The vorticity at which a superconducting disc nucleates in a non-uniform field

The linearized Ginzburg–Landau operator H = (−i∇ − A)² − 6r² acts on the continuum disc r < 1, with ∂ψ/∂r = 0 at r = 1. The field is B = 8r², so A_φ = 2r³. Which angular factor e^(imφ) has the lowest level E, and what is E?

Bounds are rounded outwards (lower ones down, upper ones up). Gaps come from the printed numbers.

The enclosed flux is Φ = 2r⁴ quanta, and sector m has the potential (m − Φ)²/r² − 6r². Since 0 ≤ Φ ≤ 2, any m < 0 or m > 2 has a higher potential everywhere than the nearer of those two, and can't be lowest. Put x = r² and write the radial function as r^|m| f(x). For f > 0 obeying the boundary conditions, a sector's lowest level lies within the range of Hf/f (Barta). When its numerator and denominator are expanded in x^j(1 − x)^(n − j), with n the larger degree, Hf/f is a weighted mean of the ratios of their coefficients. Numerical solutions suggest separating the sectors at −1.7.

m = 0: Hf = −4x f″ − 4f′ − (6x − 4x³)f, with f′(1) = 0.
  f = 9 + 5x − 3x² − x³ + x⁴, f′ = 5 − 6x − 3x² + 4x³,
  Hf/f = (−20 − 6x + 6x² − 10x³ + 26x⁴ − 18x⁵ − 4x⁶ + 4x⁷)/(9 + 5x − 3x² − x³ + x⁴).
The ratios are −20/9 ≈ −2.22, −146/68 ≈ −2.15, −450/216 ≈ −2.08, −770/374 ≈ −2.06, −774/382 ≈ −2.03, −450/231 ≈ −1.95, −148/77 ≈ −1.92, −22/11 ≈ −2.00, all below −1.7.

m = 1: Hf = −4x f″ − 8f′ − (10x − 4x³)f, with f′(1) = −½f(1).
  f = 17 + 3x − 7x² + x⁴, f′ = 3 − 14x + 4x³,
  Hf/f = (−24 − 2x − 30x² + 58x³ + 12x⁴ − 38x⁵ + 4x⁷)/(17 + 3x − 7x² + x⁴).
The ratios are −24/17 ≈ −1.41, −170/122 ≈ −1.39, −546/368 ≈ −1.48, −962/605 ≈ −1.59, −936/586 ≈ −1.60, −488/335 ≈ −1.46, −138/105 ≈ −1.31, −20/14 ≈ −1.43, all above −1.7.

m = 2: Hf = −4x f″ − 12f′ − (14x − 4x³)f, with f′(1) = −f(1).
  f = 2 − x, f′ = −1,
  Hf/f = (12 − 28x + 14x² + 8x³ − 4x⁴)/(2 − x).
The ratios are 12/2 ≈ 6.00, 20/7 ≈ 2.86, 2/9 ≈ 0.22, 0/5 ≈ 0.00, 2/1 ≈ 2.00, all above −1.7.

So the ground state has m = 0. Polynomials fitted to flatten Hf/f about the numerical energies, checked exactly, for it and for m = 1, which lies about 0.580 higher:
degree | E ≥ | E ≤ | m = 1 level ≥ | ≤ | E's gap/splitting | seconds
3 | −2.22 | −1.85 | −1.63 | −1.29 | 0.64 | 0.01
4 | −2.051 | −2.033 | −1.493 | −1.431 | 0.031 | 0.02
6 | −2.0419 | −2.0408 | −1.4622 | −1.4610 | 0.0019 | 0.02
8 | −2.0413913 | −2.0413862 | −1.461616 | −1.461602 | 8.8e-6 | 0.03

The candidate sectors' lowest levels are about −2.0414 (m = 0), −1.4616 (m = 1) and 1.391 (m = 2). The commutator bound H ≥ B − 6r² would claim 0, which is false here: it omits a boundary term.

The lowest sector as B is scaled:
factor | m | lower | upper
0.3 | 0 | −3.0706 | −3.0705
0.55 | 0 | −2.8224 | −2.8223
0.85 | 0 | −2.3459 | −2.3458
1 | 0 | −2.0414 | −2.0413
1.1 | 0 | −1.8165 | −1.8164